Two electrons in a plane and a fixed charge of −2 in a trap, antisymmetric: a lower bound from the local energy, built term by term

Electrons 1 and 2 move in the xy plane around a fixed centre of charge −2. Their distances from it are a and b, and from each other u, and ∇ acts on the coordinates of both. A harmonic trap of frequency 0.1 pulls both towards the centre. E is the lowest level with orbital angular momentum 0 whose spatial wave function is antisymmetric in 1 and 2 and even under y → −y. In atomic units
  H = −∇²/2 + V, with V = 2/a + 2/b + 1/u + a²/200 + b²/200.
A large variational calculation gives E ≈ 1.467917 (computed). The task is to prove a lower bound without a basis set.

Use Hylleraas's coordinates s = a + b, t = a − b and u. Let p = ab, and let c = (a² + b² − u²)/(2ab) be the cosine of the angle at the centre. So V = 1/u + 2s/p + s²/400 + t²/400, and the configurations are |t| ≤ u ≤ s. The lowest state is unique and has no nodes beyond those that its symmetry forces, so it is χ times a function of s, t and u that is even in t, where χ = st. As ∇²χ = 0, ∇²(χf) = χΔf, where Δf = ∇²f + 2∇χ·∇f/χ. Then
  |∇s|² = 2, |∇t|² = 2, |∇u|² = 2, ∇s·∇t = 0, ∇s·∇u = s(1 − c)/u, ∇t·∇u = t(1 + c)/u, Δs = 4/s + s/p, Δt = 4/t − t/p, Δu = 6/u.

The local energy of φ = χ exp(−S) is
  W = Hφ/φ = V + ΔS/2 − |∇S|²/2.
For any state ψ of this form, integration by parts gives ⟨ψ|H − W|ψ⟩ = ∫|∇ψ − ψ∇φ/φ|²/2 ≥ 0, so E ≥ inf W (Barta's inequality). Here S must be finite inside the region. It may have cusps, but no kink across a surface, which would add a delta function to W. W is concave in the coefficients of S, so optimizing them is a convex problem with one constraint for each configuration, and only a few constraints are active. Adding a multiple of f to S changes W at the rate Δf/2 − ∇S·∇f. It can raise the best bound by at most its coefficient times the sum of these rates, weighted by the active constraints' Lagrange multipliers. Limits are for ε → 0⁺. Where W diverges, the constraint is that its leading coefficient is not negative, and the rates are those of that coefficient. The rates use the printed coefficients. Multipliers and optimized values are only computed. The multipliers add up to 1, apart from those where W diverges, and negligible ones are left out. “Proved” means that W ≥ the bound, with its denominators cleared, was verified rigorously for all configurations by Bernstein subdivision. Proved bounds are rounded down, and the gaps and their percentages come from the bounds and E as printed.

Start with S = αs + βu + γ(a² + b²), for which
  W = 2α/s + (3β + 1)/u + 4γ − β² + 2γa/s + 2γa/t + 2γb/s − 2γb/t + (α + 4)s/(2p) + s²/400 + t²/400 − (α + γa + γb)² − (γa − γb)² − βs(1 − c)(α + γa + γb)/u − βt(1 + c)(γa − γb)/u.
With γ = 0.05, β = −0.1 and α = −0.4, E ≥ 1.341 is proved, which leaves a gap of 0.13 to the computed E.
At the optimum, the active constraints are:
  (1) s = 12.48, t = 0, u = 11.5 (134° apart as seen from the centre): multiplier 1
  (2) s = 1/ε, t = 0, u = 1/ε (both far away, in line on opposite sides of the centre): ε²W → 1/400 − γ², multiplier 40

Each new term comes from a scan of simple ones, with constants sized from the variational wave function. Every candidate in turn is added, with all the coefficients roughly optimized, and one is picked by how much of the gap it closes, with a penalty for a long Δf. The other candidates shown are sampled afterwards, favouring those that gain, but leaving out any that beat it or nearly tie. Pairs of the candidates shown are tried too, though some may be skipped. A pair is kept only if it looks clearly better than those tried that include the term picked and have no tiny coefficient. The search also tries dropping a term that it added earlier, or changing any constant in it. These tries are reported only when they are adopted.

Round 1. About 90 candidates are tried for a term δf, including these:
  f = t²/(50 + s²), Δf = 12/(50 + s²) − 2t²/(p(50 + s²)) − 12t²/(50 + s²)² − 2s²t²/(p(50 + s²)²) + 16s²t²/(50 + s²)³.
  f = su²/(100 + s² + t²).
  f = t²u/(5 + s)³, Δf = 2t²(5 + 2c)/(u(5 + s)³) + 12u/(5 + s)³ − 2t²u/(p(5 + s)³) + 6st²(c − 1)/(u(5 + s)⁴) − 12t²u/(s(5 + s)⁴) − 3st²u/(p(5 + s)⁴) + 24t²u/(5 + s)⁵.
  f = ln(2 + a) + ln(2 + b), Δf = 1/(a(2 + a)) + 2/(s(2 + a)) + 2/(t(2 + a)) − 1/(2 + a)² + 1/(b(2 + b)) + 2/(s(2 + b)) − 2/(t(2 + b)) − 1/(2 + b)².
  f = ln(5 + s), Δf = 4/(s(5 + s)) + s/(p(5 + s)) − 2/(5 + s)².
  f = u²/(s + u), Δf = 16/(s + u) − 4s(1 − c)/(s + u)² − 4u²/(s(s + u)²) − 14u/(s + u)² − su²/(p(s + u)²) + 4su(1 − c)/(s + u)³ + 8u²/(s + u)³.
  f = su, Δf = 2s(4 − c)/u + 4u/s + su/p.
The rates are left out, because not all their weighted sums are reliable.
With all the coefficients optimized again:
  f | best δ | bound
  t²/(50 + s²) | 3.3 | 1.430
  su²/(100 + s² + t²) | −0.56 | 1.391
  t²u/(5 + s)³ | 6.4 | 1.420
  ln(2 + a) + ln(2 + b) | −3.9 | 1.449
  ln(5 + s) | −6.9 | 1.364
  u²/(s + u) | no gain (meaning under about 1% of what is left to gain)
  su | no gain
Keep ln(2 + a) + ln(2 + b), so that S = αs + βu + γ(a² + b²) + δ(ln(2 + a) + ln(2 + b)).
With δ = −3.9, γ = 0.05, β = −0.047 and α = −0.016, E ≥ 1.4483 is proved, which leaves a gap of 0.020.
At the optimum, the active constraints are:
  (1) s = 13.6, t = 0, u = 13.6 (in line on opposite sides of the centre): multiplier 0.89
  (2) s = 3.6, t = 0, u = 3.6 (in line on opposite sides of the centre): multiplier 0.06
  (3) s = 33, t = 0, u = 13 (46° apart as seen from the centre): multiplier 0.05

Round 2. About 90 candidates are tried for a term ηf, including these:
  f = t⁴/(5 + s)⁴, Δf = 40t²/(5 + s)⁴ − 4t⁴/(p(5 + s)⁴) − 16t⁴/(s(5 + s)⁵) − 4st⁴/(p(5 + s)⁵) + 40t⁴/(5 + s)⁶.
  f = u³/s, Δf = 6u(4 + c)/s − u³/(sp).
  f = ln(50 + t²), Δf = 12/(50 + t²) − 2t²/(p(50 + t²)) − 8t²/(50 + t²)².
  f = t²u/(50 + s)², Δf = 2t²(5 + 2c)/(u(50 + s)²) + 12u/(50 + s)² − 2t²u/(p(50 + s)²) + 4st²(c − 1)/(u(50 + s)³) − 8t²u/(s(50 + s)³) − 2st²u/(p(50 + s)³) + 12t²u/(50 + s)⁴.
  f = t²/u, Δf = −2t²(3 + 2c)/u³ + 12/u − 2t²/(up).
  f = ln(200 + u²), Δf = 16/(200 + u²) − 8u²/(200 + u²)².
With all the coefficients optimized again:
  f | rates at (1), (2), (3) | weighted sum | best η | bound
  t⁴/(5 + s)⁴ | 0, 0, 0 | 0 | no gain
  u³/s | −2.5, 20, −4.7 | −1.3 | −0.0011 | 1.4501
  ln(50 + t²) | 0.12, 0.12, 0.12 | 0.12 | 0.071 | 1.4528
  t²u/(50 + s)² | 0.020, 0.0075, 0.011 | 0.019 | 0.35 | 1.4532
  t²/u | 0.44, 1.7, 0.46 | 0.52 | 0.017 | 1.4539
  ln(200 + u²) | −0.0088, 0.098, −0.056 | −0.0048 | −0.86 | 1.4525
Keep t²/u, so that S = αs + βu + γ(a² + b²) + δ(ln(2 + a) + ln(2 + b)) + ηt²/u.
With η = 0.02, δ = −4, γ = 0.0475, β = −0.09 and α = 0.065, E ≥ 1.4535 is proved, which leaves a gap of 0.014.
At the optimum, the active constraints are:
  (1) s = 12.85, t = 4.8, u = 12.85 (in line on opposite sides of the centre): multiplier 0.74
  (2) s = 19.45, t = 0, u = 12.2 (78° apart as seen from the centre): multiplier 0.15
  (3) s = 13.8, t = 0, u = 13.8 (in line on opposite sides of the centre): multiplier 0.11

Round 3. About 90 candidates are tried for a term ζf, including these:
  f = ln(30 + s + u), Δf = 4/(s(30 + s + u)) + 6/(u(30 + s + u)) + s/(p(30 + s + u)) − 4/(30 + s + u)² − 2s(1 − c)/(u(30 + s + u)²).
  f = t²u/(5 + s)³.
  f = t⁴/(5 + s)⁴.
  f = su.
One more from the sample is left out, because its weighted sum of rates is unreliable.
With all the coefficients optimized again:
  f | rates at (1), (2), (3) | weighted sum | best ζ | bound
  ln(30 + s + u) | 0.0042, −0.023, −0.0050 | −0.00089 | −13 | 1.4618
  t²u/(5 + s)³ | −0.0056, 0.0050, 0.012 | −0.0021 | −1.4 | 1.4561
  t⁴/(5 + s)⁴ | 0.00093, 0, 0 | 0.00069 | no gain
  su | 5.9, −18, −0.99 | 1.6 | 0.0052 | 1.4575
Keep ln(30 + s + u), so that S = αs + βu + γ(a² + b²) + δ(ln(2 + a) + ln(2 + b)) + ηt²/u + ζ ln(30 + s + u).
With ζ = −13, η = 0.11, δ = −2.8, γ = 0.0427, β = 0.08 and α = 0.275, E ≥ 1.4614 is proved, which leaves a gap of 0.0065.
At the optimum, the active constraints are:
  (1) s = 14.7, t = 4.76, u = 12.33 (110° apart as seen from the centre): multiplier 0.58
  (2) s = 11.38, t = 4.25, u = 11.38 (in line on opposite sides of the centre): multiplier 0.26
  (3) s = 17.2, t = 0, u = 17.2 (in line on opposite sides of the centre): multiplier 0.14
  (4) s = 6, t = 0, u = 6 (in line on opposite sides of the centre): multiplier 0.02

Round 4. About 80 candidates are tried for a term κf, including these:
  f = ln(50 + t²).
  f = t²/(50 + s²).
  f = t⁴/s³, Δf = 40t²/s³ + 12t⁴/s⁵ − 7t⁴/(s³p).
  f = ln(20 + t²), Δf = 12/(20 + t²) − 2t²/(p(20 + t²)) − 8t²/(20 + t²)².
With all the coefficients optimized again:
  f | rates at (1), (2), (3), (4) | weighted sum | best κ | bound
  ln(50 + t²) | −0.032, −0.030, 0.12, 0.12 | −0.0072 | −0.019 | 1.4618
  t²/(50 + s²) | −0.0012, −0.0098, 0.017, 0.070 | 0.00054 | no gain
  t⁴/s³ | 0.055, 0.065, 0, 0 | 0.049 | 0.029 | 1.4628
  ln(20 + t²) | −0.076, −0.076, 0.3, 0.3 | −0.016 | no gain
Keep t⁴/s³, so that S = αs + βu + γ(a² + b²) + δ(ln(2 + a) + ln(2 + b)) + ηt²/u + ζ ln(30 + s + u) + κt⁴/s³.
With κ = 0.03, ζ = −14, η = 0.119, δ = −2.56, γ = 0.0427, β = 0.094 and α = 0.267, E ≥ 1.4626 is proved, which leaves a gap of 0.0053.
At the optimum, the active constraints are:
  (1) s = 14.77, t = 4.98, u = 11.83 (101° apart as seen from the centre): multiplier 0.48
  (2) s = 15.3, t = 0, u = 15.3 (in line on opposite sides of the centre): multiplier 0.27
  (3) s = 12.8, t = 6.14, u = 12.8 (in line on opposite sides of the centre): multiplier 0.17
  (4) s = 7.5, t = 0, u = 7.5 (in line on opposite sides of the centre): multiplier 0.08

Round 5. About 80 candidates are tried for a term νf, including these:
  f = t²u/(5 + s)², Δf = 2t²(5 + 2c)/(u(5 + s)²) + 12u/(5 + s)² − 2t²u/(p(5 + s)²) + 4st²(c − 1)/(u(5 + s)³) − 8t²u/(s(5 + s)³) − 2st²u/(p(5 + s)³) + 12t²u/(5 + s)⁴.
  f = st²/(200 + s² + t²), Δf = 12s/(200 + s² + t²) + 4t²/(s(200 + s² + t²)) − st²/(p(200 + s² + t²)) − 48st²/(200 + s² + t²)² − 2s³t²/(p(200 + s² + t²)²) + 2st⁴/(p(200 + s² + t²)²) + 16s³t²/(200 + s² + t²)³ + 16st⁴/(200 + s² + t²)³.
  f = t²/(200 + u²), Δf = 12/(200 + u²) − 2t²/(p(200 + u²)) − 8t²(3 + c)/(200 + u²)² + 16t²u²/(200 + u²)³.
  f = t²/(5 + s)³, Δf = 12/(5 + s)³ − 2t²/(p(5 + s)³) − 12t²/(s(5 + s)⁴) − 3st²/(p(5 + s)⁴) + 24t²/(5 + s)⁵.
  f = ln(50 + u²), Δf = 16/(50 + u²) − 8u²/(50 + u²)².
One more from the sample is left out, because its weighted sum of rates is unreliable.
With all the coefficients optimized again:
  f | rates at (1), (2), (3), (4) | weighted sum | best ν | bound
  t²u/(5 + s)² | −0.035, 0.22, −0.35, 0.29 | 0.0063 | no gain
  st²/(200 + s² + t²) | −0.075, 0.21, −0.25, 0.18 | −0.0074 | −0.012 | 1.4628
  t²/(200 + u²) | −0.0054, 0.014, −0.023, 0.023 | −0.00088 | −1.7 | 1.4640
  t²/(5 + s)³ | −0.000054, 0.00072, −0.0015, 0.0031 | 0.00016 | 7.4 | 1.4633
  ln(50 + u²) | −0.0126, −0.0453, 0.0183, 0.164 | −0.0020 | −0.59 | 1.4632
Keep t²/(200 + u²), so that S = αs + βu + γ(a² + b²) + δ(ln(2 + a) + ln(2 + b)) + ηt²/u + ζ ln(30 + s + u) + κt⁴/s³ + νt²/(200 + u²).
With ν = −1.7, κ = 0.03, ζ = −14, η = 0.176, δ = −2.52, γ = 0.0435, β = 0.093 and α = 0.252, E ≥ 1.4638 is proved, which leaves a gap of 0.0041.

In all, S = 0.252s + 0.093u + 0.0435(a² + b²) − 2.52(ln(2 + a) + ln(2 + b)) + 0.176t²/u − 14 ln(30 + s + u) + 0.03t⁴/s³ − 1.7t²/(200 + u²)
gives E ≥ 1.4638. The gap is 3.2% of the first one. Optimized, all the terms give 1.4640, and leaving out one that was added earlier would give:
  without ln(2 + a) + ln(2 + b): 1.445
  without t²/u: 1.4600
  without ln(30 + s + u): 1.4553
  without t⁴/s³: 1.4624